Density-matrix conditions for a 10-site piece of the triangular lattice in the Hubbard model

The sites, with one orbital each, lie on a triangular grid:

     1
   2   3       4
 5   6   7   8   9
              10

The 15 nearest-neighbour bonds are 1–2–3, 5–6–7–8–9–10, 1–3, 2–5, 2–6, 3–6, 3–7, 4–8, 4–9 and 8–10. The Hamiltonian is H = −t Σ hᵢⱼ + U Σ nᵢ↑nᵢ↓, where hᵢⱼ = Σσ (c†ᵢσ cⱼσ + h.c.) hops along a bond. Here t = 1 and U = 4, so energies are in units of t.

We bound E₀, the lowest energy of this finite lattice model with 10 electrons and any spin, by minimizing ⟨H⟩ under conditions that every two-electron density matrix obeys. The dual solutions are verified in interval arithmetic.

Bounds are rounded outwards (lower ones down, upper ones up, after a tiny safety margin that can shift even round values). Gaps, gains and their percentages come from the printed numbers.

The one-electron levels are −3.299, −2.625, −0.720, −0.618, 0, 0.789, 1.351, 1.503, 1.618 and 2, so 10 free electrons close a shell below a gap of 0.789. The best determinant found, which breaks spin symmetry with |n↑ − n↓| up to 0.81, gives E₀ ≤ −5.444 and a Lanczos vector of spin 0 over 63,504 determinants gives E₀ ≤ −6.747, a correlation energy of 1.303.

Averaged over spin rotations and the four permutations of the sites that preserve H, the one- and two-electron density matrices have 1085 distinct entries, which fix ⟨H⟩ and are tied by ⟨Σnᵢ⟩ = 10 and ⟨c†c(Σnᵢ − 10)⟩ = 0. Condition D asks for ⟨A†A⟩ ≥ 0 for every combination A of products cc, which gives blocks of 55 singlet and 45 triplet pairs. Alone, it lets all 45 electron pairs take the ground state of two electrons with the one-body terms divided by 9. That energy is at least −0.6655 for a singlet and −0.6582 for a triplet, so E₀ ≥ 45×(−0.6655) = −29.9475. This puts 7.48 electrons in one orbital.

Q does the same for c†c†, and G for c†c less a constant, with 100 charge and 100 spin operators. T1 and T2 ask for ⟨A†A + AA†⟩ ≥ 0 with A made of ccc or of c†cc, in which three-electron terms cancel; T2 has 1000 spin-½ and 450 spin-3/2 operators. Symmetry splits the blocks further.

conditions | largest block | seconds | E₀ ≥ | gap/correlation energy
DQ | 32 | 1.1 | −9.576 | 217%
DG | 54 | 1.7 | −7.650 | 69%
DQG | 54 | 2.2 | −7.449 | 54%
DQG + T1 | 147 | 6.5 | −7.049 | 23%
DQG + T2 terms within a bond | 58 | 2.2 | −7.427 | 52%
DQG + T2 terms on any two sites | 148 | 3.4 | −7.222 | 36%
DQG + T1 + T2 | 448 | 90 | −6.899 | 12%

The optima found violate the missing conditions by these lowest eigenvalues, for A with a unit vector of coefficients over distinct products of spin orbitals.

optimum | Q (singlet, triplet) | G (charge, spin) | T1 (spin ½, 3/2) | T2 (spin ½, 3/2)
D | −3.9, −3.9 | −16, −30 | −4.0, −4.0 | −30, −30
DQ | imposed | −0.52, −0.52 | −0.15, −0.076 | −0.63, −0.60
DG | −0.11, −0.022 | imposed | −0.15, −0.036 | −0.16, −0.063
DQG | imposed | imposed | −0.075, −0.032 | −0.11, −0.059
DQG + T1 | imposed | imposed | imposed | −0.021, −0.034

A most violated T2 operator at the DQG optimum has 0.04%, 49.48% and 50.48% of its weight on one, two and three sites. Of the 0.550 that T1 and T2 gain together, T1 alone brings 73% and T2 within bonds 4%. Taking one block out of DQG lowers its unrounded bound by 0.381 for G's spin block, 0.162 for Q's singlets, 0.158 for D's singlets, 0.094 for G's charge block and 0.011 for Q's triplets, and by under 0.001 for D's triplets. Some of the uncertified optimal moments compare with the symmetry-averaged trial state's as follows.

moment | DQ | DQG | all five | trial state
⟨n₁⟩ | 1.019 | 1.034 | 1.027 | 1.026
⟨n₂⟩ | 0.970 | 0.965 | 0.974 | 0.976
⟨n₃⟩ | 0.983 | 0.975 | 0.982 | 0.984
⟨n₄⟩ | 1.028 | 1.000 | 0.971 | 0.956
⟨n₇⟩ | 1.027 | 1.045 | 1.041 | 1.037
⟨n₁↑n₁↓⟩ | 0.071 | 0.117 | 0.129 | 0.137
⟨n₂↑n₂↓⟩ | 0.054 | 0.097 | 0.122 | 0.131
⟨n₃↑n₃↓⟩ | 0.058 | 0.101 | 0.124 | 0.135
⟨n₄↑n₄↓⟩ | 0.064 | 0.074 | 0.064 | 0.055
⟨n₇↑n₇↓⟩ | 0.079 | 0.141 | 0.156 | 0.161
⟨h₁₂⟩ | 1.019 | 0.934 | 0.980 | 1.019
⟨h₁₃⟩ | 1.058 | 0.945 | 0.986 | 1.019
⟨h₂₃⟩ | 0.482 | 0.525 | 0.456 | 0.432
⟨h₃₆⟩ | 0.470 | 0.538 | 0.495 | 0.469
⟨h₃₇⟩ | 0.907 | 0.857 | 0.895 | 0.944
⟨S₁·S₂⟩ | −0.556 | −0.235 | −0.246 | −0.254
⟨S₁·S₃⟩ | −0.598 | −0.236 | −0.248 | −0.253
⟨S₂·S₃⟩ | −0.077 | −0.038 | 0.008 | 0.031
⟨S₃·S₆⟩ | −0.080 | −0.045 | −0.010 | 0.021
natural occupation 4 | 1.851 | 1.756 | 1.745 | 1.776
natural occupation 5 | 1.334 | 1.153 | 1.043 | 1.000
natural occupation 6 | 0.632 | 0.770 | 0.911 | 0.993
natural occupation 7 | 0.149 | 0.252 | 0.230 | 0.199

As U varies, the first three rungs give these lower bounds.

U | best determinant | trial spin | E₀ ≤ | DQ | DG | DQG | last gap/correlation energy
−4 | −26.344 | 0 | −27.598 | −180.001 | −28.174 | −28.025 | 34%
1 | −11.883 | 0 | −12.019 | −12.481 | −12.088 | −12.062 | 32%
2 | −9.275 | 0 | −9.839 | −11.145 | −10.185 | −10.047 | 37%
4 | −5.444 | 0 | −6.747 | −9.576 | −7.650 | −7.449 | 54%
8 | −2.758 | 0 | −3.781 | −7.758 | −4.954 | −4.778 | 97%
16 | −1.377 | 0 | −1.944 | −5.821 | −2.815 | −2.708 | 135%